Classical Heisenberg spins on the edge-centred cubic lattice, with J₁, J₂, J₃ and J₃′

The infinite edge-centred cubic lattice consists of the integer points (x, y, z) with no odd coordinate (type A) or one (type B), with metric R² = x² + y² + z². Each site has a classical unit vector S in three dimensions, and H = Σ J Sᵢ·Sⱼ, counting each pair once, with couplings labelled by symmetry class.

class | R² | example | pairs per site
1 | 1 | (0,0,0) to (1,0,0), A–B | 3/2
2 | 2 | (1,0,0) to (0,1,0), B–B | 3
3 | 4 | (0,1,0) to (2,1,0), B–B, no site at its midpoint | 3/2
3′ | 4 | (0,0,0) to (2,0,0), A–A | 3/4

Bound the ground-state energy per site, E₀, for (J₁, J₂, J₃, J₃′) = (12, 4, 4, 9), (−5, −3, 4, 3), (−3, −1, 1, 2) and (10, 1, 2, 1).

Decimal bounds are rounded outwards (lower ones down, upper ones up). Gaps come from the printed bounds.

The Luttinger–Tisza method relaxes |S| = 1 on every site to ⟨|S|²⟩ = 1 on average. The energy is then a quadratic form in Fourier modes, so E₀ ≥ min λ(k), where λ is the lowest eigenvalue of Λ = ½ Σ J e^(ik·r), summed over the separations r from one sublattice to another. Here k·r = ux + vy + wz, and the sublattices are those of (0,0,0), (0,0,1), (0,1,0) and (1,0,0). The nonzero upper entries are
Λ₁₁ = J₃′(cos 2u + cos 2v + cos 2w)
Λ₁₂ = J₁ cos w
Λ₁₃ = J₁ cos v
Λ₁₄ = J₁ cos u
Λ₂₂ = J₃(cos 2u + cos 2v)
Λ₂₃ = 2J₂ cos v cos w
Λ₂₄ = 2J₂ cos u cos w
Λ₃₃ = J₃(cos 2u + cos 2w)
Λ₃₄ = 2J₂ cos u cos v
Λ₄₄ = J₃(cos 2v + cos 2w)

Symmetric points of the zone, with some exact eigenvalues, are:
k₁ = (0°, 0°, 0°): 2J₃ − 2J₂ (×2), and two more
k₂ = (90°, 0°, 0°): −2J₂, 2J₃, and two more
k₃ = (90°, 90°, 0°): 0 (×2), and two more
k₄ = (90°, 90°, 90°): −3J₃′, −2J₃ (×3)

For (12, 4, 4, 9), in terms of each class's mean C = ⟨Sᵢ·Sⱼ⟩, the energy per site is E = 18C₁ + 12C₂ + 6C₃ + (27/4)C₃′ ≥ −171/4. A squared sum of the spins a, b, c, … of a cluster is never negative, and averaging it over the cluster's symmetry images constrains these means. Brackets give the classes of its pairs. Elaborate squares can do better than simple ones, but are listed only where they match the best bound from λ.
On the straight row a (0,0,0), b (1,0,0), c (2,0,0) [ab, bc in class 1; ac in 3′], L₁ = ⟨|a + b + c|²⟩ = 3 + 4C₁ + 2C₃′ ≥ 0.
On the tetrahedron a (0,0,0), b (1,0,0), c (0,1,0), d (0,0,1) [ab, ac, ad in 1; bc, bd, cd in 2], L₂ = ⟨|2a + b + c + d|²⟩ = 7 + 12C₁ + 6C₂ ≥ 0.
On the square a (1,0,0), b (0,1,0), c (2,1,0), d (1,2,0) [ab, ac, bd, cd in 2; ad, bc in 3], ⟨|a + b + c + d|²⟩ = 4 + 8C₂ + 4C₃, so L₃ = 1 + 2C₂ + C₃ ≥ 0. So E + 75/4 = (27/8)L₁ + (3/8)L₂ + (39/8)L₃ + (9/8)(1 + C₃) ≥ 0.
In floating point, λ = 0, −8.4779, −20.5104, −27 at the symmetric points. The least found is −27, at k₄. That is weaker than the bound so far. The eigenvector at (90°, 90°, 90°) would need |S|² = (4, 0, 0, 0) on the sublattices.
Lyons and Kaplan fix ⟨|S|²⟩ on each type of site, so a shift of Λ’s diagonal that sums to zero costs unit spins nothing. Adding 78/7 on A and −26/7 on B lifts the least λ to −18.6423, at k₃. A grid of N steps along each reciprocal period misses at most B(2π/N)²/8, where B sums bounds on Λ's second derivatives in those phases. With B = 36, the grid N = 8192 (refined only where needed, in interval arithmetic) has the least λ = −18.6423, and so proves E₀ ≥ −18.6424, in 0.8 s.
Coplanar spins at azimuth k·r + φ on the site at r (one φ for each sublattice), with k = (103.9°, 76.1°, 76.1°), φ = (0°, 180°, 180°, 0°), all at polar angle 90° (as whenever none is given), have C = (−0.240228, 0.057710, −0.884581, −0.884581) and E ≤ −14.9099. Noncoplanar spins, optimized in the 16-site cell with periods (2,2,2), (2,−2,2), (−2,2,2) (directions not listed), have C = (−0.5773502, 0, −1, −0.3333333) and E ≤ −18.6423. So −18.6424 ≤ E₀ ≤ −18.6423. Relative to the size of the upper bound, the gaps were 129% (bonds), 0.58% (squares) and 0.00054% (Lyons–Kaplan, all from the grid and rounding).

For (−5, −3, 4, 3), E = −(15/2)C₁ − 9C₂ + 6C₃ + (9/4)C₃′ ≥ −99/4.
On the sites of L₂, L₄ = ⟨|b + c + d − 2a|²⟩ = 7 − 12C₁ + 6C₂ ≥ 0.
On the sites of L₃, ⟨|a − b − c + d|²⟩ = 4 − 8C₂ + 4C₃, so L₅ = 1 − 2C₂ + C₃ ≥ 0.
On the sites of L₁, L₆ = ⟨|a − b + c|²⟩ = 3 − 4C₁ + 2C₃′ ≥ 0. So E + 89/8 = (1/4)L₄ + (21/4)L₅ + (9/8)L₆ + (3/4)(1 + C₃) ≥ 0.
Here λ = −8.3282, −9.8815, −11.0902, −9 at the symmetric points. The least found is −11.0902, at k₃. With B = 33/2, the grids N = 8, 64, 8192 each have the least λ = −11.09017, and so prove E₀ ≥ −12.4, −11.111, −11.0902, in 1 s.
Adding 4/7 on A and −4/21 on B lifts the least λ to −11.0801, at k₃. With B = 33/2, the grid N = 8192 has the least λ = −11.0801, and so proves E₀ ≥ −11.0802, in 1 s.
Coplanar spins with k = (60°, 120°, −120°), φ = (0°, 180°, 180°, 0°) have C = (1/2, 1/4, −1/2, −1/2) and E = −81/8. Noncoplanar spins, optimized in the 16-site cell with periods (2,2,2), (2,−2,2), (−2,2,2) (directions not listed), have C = (0.57735, 0, −1, −0.33333) and E ≤ −11.0801. So −11.0802 ≤ E₀ ≤ −11.0801. The gaps were 123% (bonds), 0.41% (squares), 0.091% (Luttinger–Tisza) and 0.00090% (Lyons–Kaplan, all from the grid and rounding).

For (−3, −1, 1, 2), E = −(9/2)C₁ − 3C₂ + (3/2)C₃ + (3/2)C₃′ ≥ −21/2.
On the sites of L₁, L₇ = ⟨|2a − 3b + 2c|²⟩ = 17 − 24C₁ + 8C₃′ ≥ 0. So E + 75/16 = (3/2)L₅ + (3/16)L₇ ≥ 0.
Here λ = −4.5574, −4.6904, −5, −6 at the symmetric points. The least found is −6, at k₄. That is weaker than the bound so far. The eigenvector at (90°, 90°, 90°) would need |S|² = (4, 0, 0, 0) on the sublattices.
Adding 21/16 on A and −7/16 on B lifts the least λ to −4.6875, at every k sampled.
Coplanar spins with k = (41.4°, 41.4°, 41.4°), φ = (0°, 0°, 0°, 0°) have C = (0.75011107, 0.56266662, 0.12533323, 0.12533323) and E ≤ −4.6874. So −75/16 ≤ E₀ ≤ −4.6874. The gaps were 124% (bonds) and 0.0021% (squares, at the level of rounding).

For (10, 1, 2, 1), E = 15C₁ + 3C₂ + 3C₃ + (3/4)C₃′ ≥ −87/4. Better, E + 12 = (3/8)L₁ + (9/8)L₂ + (15/8)L₅ + (9/8)(1 + C₃) ≥ 0.
Here λ = −12, −12.6510, −12.6119, −4 at the symmetric points. The least found is −12.6510, at k₂. That is weaker than the bound so far. The eigenvector at (90°, 0°, 0°) would need |S|² in about the ratio 1 : 0.47 : 0.47 : 0 on the sublattices.
Adding 321/50 on A and −107/50 on B lifts the least λ to −11.9103, at k₃. With B = 21/2, the grid N = 8192 has the least λ = −11.91026, and so proves E₀ ≥ −11.9103, in 0.4 s.
Coplanar spins with k = (−44.4°, 135.6°, 44.4°), φ = (0°, 180°, 0°, 180°) have C = (−0.71447, 0.51047, 0.02094, 0.02094) and E ≤ −9.1071. Coplanar spins with k = (0°, 90°, 0°), φ = (0°, 180°, 180°, 180°) and polar angles (48.6°, 112.4°, 180°, 112.4°) have C = (−0.850783, 0.587380, 0.430143, 0.624889) and E ≤ −9.2405. Noncoplanar spins, optimized in the 16-site cell with periods (2,2,2), (2,−2,2), (−2,2,2) (directions not listed), have C = (−0.57735, 0, −1, −0.33333) and E ≤ −11.9102. So −11.9103 ≤ E₀ ≤ −11.9102. The gaps were 83% (bonds), 0.75% (squares) and 0.00084% (Lyons–Kaplan, all from the grid and rounding).